One electron on the bare nuclei of H₄OSSi (SMILES O[SiH2]S)

The 7 nuclei of H₄OSSi are fixed by this idealized Z-matrix, in bohr and degrees:
O1
Si2 O1 3.15
S3 Si2 4.05 O1 106
H4 O1 1.85 Si2 115 S3 50
H5 Si2 2.8 O1 109 H4 −70
H6 Si2 2.8 O1 110 H4 170
H7 S3 2.55 Si2 96 O1 65
One nonrelativistic electron in ℝ³ has H = −½Δ − Σ Zᵢ/rᵢ in atomic units. We enclose the deepest levels of this ion, H₄OSSi⁴¹⁺.

Bounds are rounded outwards (lower ones down, upper ones up). Percentages come from the printed numbers.

Near a nucleus Z, the other 6 attract by Φ + U₁ + U₂ + …, where the multipole Uₗ has the angular mean square (Mₗrˡ)²/(2l+1), so M₁ is the field. Its 1s level should be near e = −Z²/2 − Φ. Distances are shown rounded, but all sums use them unrounded.
Si2: Φ = 8/3.15 + 16/4.05 + 1/4.27 + 2×1/2.8 + 1/5.01 ≈ 7.638, so e ≈ −105.638. The fields, 0.98 from S3, 0.81 from O1, 0.13 from H5, 0.13 from H6 and 2 more, combine to M₁ = 1.00; M₂ = 0.228 and M₃ = 0.136.
S3: Φ = 8/5.78 + 14/4.05 + 1/5.92 + 1/5.70 + 1/5.69 + 1/2.55 ≈ 5.754, so e ≈ −133.754. The fields, 0.85 from Si2, 0.24 from O1, 0.15 from H7, 0.031 from H6 and 2 more, combine to M₁ = 1.14; M₂ = 0.221 and M₃ = 0.062.

Cutting space into disjoint balls and their exterior, with Neumann conditions, lowers every level. For a nucleus alone in a ball of radius d, the slopes of hydrogen's regular s and p solutions at Zd give floors, in units of Z²: S (d = 1) has its first two levels above −0.501×256 and −0.126×256; Si (d = 0.9) has its first two levels above −0.501×196 and −0.129×196; O (d = 0.7) has no level under −0.503×64; H (d = 0.6) has no level under −2.557. In O1's ball the others attract by at most Σ Z/(distance − 0.7) ≈ 14/2.45 + 16/5.08 + 1/1.15 + 1/4.15 + 1/4.18 + 1/5.30, which rounds up to 10.5. The exterior's potential is harmonic, so it is lowest on some ball's surface. For each ball, here are that attraction, the floors under its first two levels, and the floor under the potential on its surface.
ball | others | first | second | surface
O1 | 10.5 | −42.7 | – | −22.0
Si2 | 10.3 | −108.5 | −35.6 | −25.9
S3 | 7.6 | −135.9 | −39.9 | −23.6
H4 (the worst H) | 13.8 | −16.4 | – | −15.5
So at most 2 levels lie under ρ = −42.7, set by O1's first level, and the ground energy is at least −135.9, against −882 for the united atom. The balls tried give no ρ a full hartree above the 1s levels of O, so those aren't enclosed.

With that count, Temple's lower bound lies about σ²/(−42.7 − e) under the energy of a trial function with variance σ². A plain 1s has σ² ≈ M₁²/Z² + 9M₂²/2Z⁴ + 45M₃²/Z⁶. The factor 1 + Σ Uₗ(1/(lZ²) + r/((l+1)Z)), over l ≤ L, cancels those multipoles and gains about 9M₁²/4Z⁴ + 15M₂²/2Z⁶ + 525M₃²/8Z⁸.
Si2: σ² ≈ 1.00²/196 + 0.228²/8537 + 0.136²/167323 ≈ 0.0051, and with every remainder bounded it is at most 0.0052, costing 0.0052/62.9 = 8.3×10⁻⁵. Polarizing gains 5.9×10⁻⁵ + 5.2×10⁻⁸ + 8.2×10⁻¹⁰, and leaves σ² ≤ 6.3×10⁻⁶, 1.5×10⁻⁷, 2.6×10⁻⁸ for L = 1, 2, 3.
S3: σ² ≈ 1.14²/256 + 0.221²/14564 + 0.062²/372827 ≈ 0.0051, and with every remainder bounded it is at most 0.0051, costing 0.0051/91.1 = 5.6×10⁻⁵. Polarizing gains 4.5×10⁻⁵ + 2.2×10⁻⁸ + 5.9×10⁻¹¹, and leaves σ² ≤ 3.7×10⁻⁶, 2.6×10⁻⁸, 1.5×10⁻⁸ for L = 1, 2, 3.

Lehmann's method treats the 2 functions together: if (H−λ)(H−ρ) is negative on the span of m of them, m levels lie between λ and ρ. Terms between sites are bounded by Cauchy–Schwarz. This and Ritz's upper bounds take 0.2 s of interval arithmetic. The table has each level's enclosure without polarization, its widths before rounding as L grows, and the best enclosure.
level | near | L=0 | widths at L=1, 2, 3 | best | width/Φ
1 | S3 | [−133.754218, −133.754161] | 4×10⁻⁸, 3×10⁻¹⁰, 1×10⁻¹⁰ | [−133.754206105, −133.754206104] | 2×10⁻⁸%
2 | Si2 | [−105.638362, −105.638280] | 1×10⁻⁷, 2×10⁻⁹, 4×10⁻¹⁰ | [−105.638338845, −105.638338843] | 3×10⁻⁸%

To more digits Si2's e is in [−105.6382801, −105.6382800], so level 2 lies between 5.87×10⁻⁵ and 5.89×10⁻⁵ below it. The balls' −135.9 was 1.6% too low.